Delsarte–Yudin bounds for 55 particles on the sphere S³ with the dome-shaped repulsion max(0, 1 − (r/1.1)²)²

N = 55 classical particles lie on the unit sphere in ℝ⁴, and r is the chord between two. The energy E sums max(0, 1 − (r/1.1)²)² over all 1485 pairs, and E₀ is its minimum. Particles may coincide.

Bounds are rounded outwards (lower ones down, upper ones up). Gaps and the slack on the trial come from the printed bounds, and shares of the slack are rounded so that they add up.

Write max(0, 1 − (r/1.1)²)² as f(t), with t = x·y = 1 − r²/2. The zonal polynomials of S³ are P₁ = t, P₂ = (4t² − 1)/3, P₃ = 2t³ − t, P₄ = (16t⁴ − 12t² + 1)/5, P₅ = (16t⁵ − 16t³ + 3t)/3, … By the addition theorem, each structure factor S_k = 1 + (2/55) Σ_pairs P_k(t) is a sum of squares. For h = Σ c_k P_k,
E = 1512.5 c₀ − 27.5 h(1) + Σ_pairs (f − h) + 27.5 Σ_(k≥1) c_k S_k,
so E₀ ≥ 1512.5 c₀ − 27.5 h(1) if h ≤ f and c₁, c₂, … ≥ 0. Numerically f = 0.0612 + 0.196 P₁ + 0.300 P₂ + 0.293 P₃ + 0.181 P₄ + 0.0410 P₅ − 0.0444 P₆ − 0.0490 P₇ − 0.00822 P₈ + … The negative P₆ term rules out h = f.

Linear programs find h, and interval arithmetic proves h ≤ f. The dual optimum (uncertified) gives a particle w partners at each contact point t, and its first negative S_k shows the least degree worth trying next. Up to degree 2 nothing beats h = 0 noticeably.
degree | t (w) with w ≥ 0.01 | f(t) | lower bound | next S_k ≤ −0.002 (k ≤ 20) | seconds
3 | −0.516 (26.4), 0.456 (27.6) | 0, 0.01 | 7.6 | S₄ = −9.0 | 0.05
4 | −1 (3.5), −0.321 (28.4), 0.52 (21.6), 1 (0.46) | 0, 0, 0.043, 1 | 37.7 | S₅ = −7.3 | 0.03
5 | −0.849 (6.4), −0.297 (24), 0.456 (22.2), 1 (1.4) | 0, 0, 0.01, 1 | 45.31 | S₈ = −2.6 | 0.06
8 | −1 (1.1), −0.771 (6.4), −0.282 (23), 0.457 (22.1), 1 (1.4) | 0, 0, 0, 0.011, 1 | 45.55 | S₉ = −2.4 | 0.05
11 | −0.922 (3.7), −0.545 (8.4), −0.245 (18.4), 0.454 (22.1), 1 (1.5) | 0, 0, 0, 0.01, 1 | 45.88 | – | 0.06

The best of 300 descents puts the particles on 23 sites, to within r = 0.02: 9 sites holding 3 and 14 sites holding 2. Between sites t runs from −1 to 0.638. Its S_k start 0.029, 0.059, 0.036, 0.14, 0.38, 7.9, 3.5, 1.1. Its verified energy gives 45.88 ≤ E₀ ≤ 51.23. Random positions average 90.86, so the correlation energy (the amount that the upper bound saves) is 39.63. Relative to the correlation energy, the gap is 110% at degree 3, 34% at 4, 15% at 5, 14% at 8 and 13% at 11.

A short certificate is exactly
h = 0.0479 + 0.168 P₁ + 0.274 P₂ + 0.278 P₃ + 0.176 P₄ + 0.056 P₅,
with h ≤ f proved on 13 subintervals. It has h(1) = 0.9999 against f(1) = 1, so E₀ ≥ 44.95. Its slack on the trial is 6.28. From unrounded values, the S_k supply 34.0% of that, including S₁ (2.1%), S₂ (7.1%), S₃ (4.4%), S₄ (11.1%) and S₅ (9.3%). The table shares out the rest, assigning the trial's pairs to the nearest local minimum of f − h.
t | P₁, P₂, P₃, P₄, P₅ | f | h | pairs | share of slack
−0.864 | −0.864, 0.662, −0.426, 0.192, 0.008 | 0 | −0.0001 | 137 | 3.0%
−0.293 | −0.293, −0.219, 0.243, 0.018, −0.17 | 0 | −0.0003 | 696 | 19.9%
0.456 | 0.456, −0.056, −0.266, −0.161, 0.055 | 0.0102 | 0.0099 | 611 | 43.0%
1 | 1, 1, 1, 1, 1 | 1.0000 | 0.9999 | 41 | 0.1%

The same h gives E₀ ≥ 0.02395N² − 0.49995N for every N.
N | lower | trial's sites × occupancy | upper
53 | 40.77 | 3×3 + 22×2 | 46.57
54 | 42.84 | 2×3 + 24×2 | 48.89
55 | 44.95 | 9×3 + 14×2 | 51.23
56 | 47.11 | 10×3 + 13×2 | 53.61
57 | 49.31 | 11×3 + 12×2 | 55.92

Must particles come close? If all pairs have r ≥ r₀, h ≤ f is only needed there, and degree 20 gives E ≥ 47.32 for r₀ = 0.2, E ≥ 50.50 for r₀ = 0.3 and E ≥ 53.95 for r₀ = 0.4. The last exceeds the upper bound, so every ground state has a pair with r < 0.4.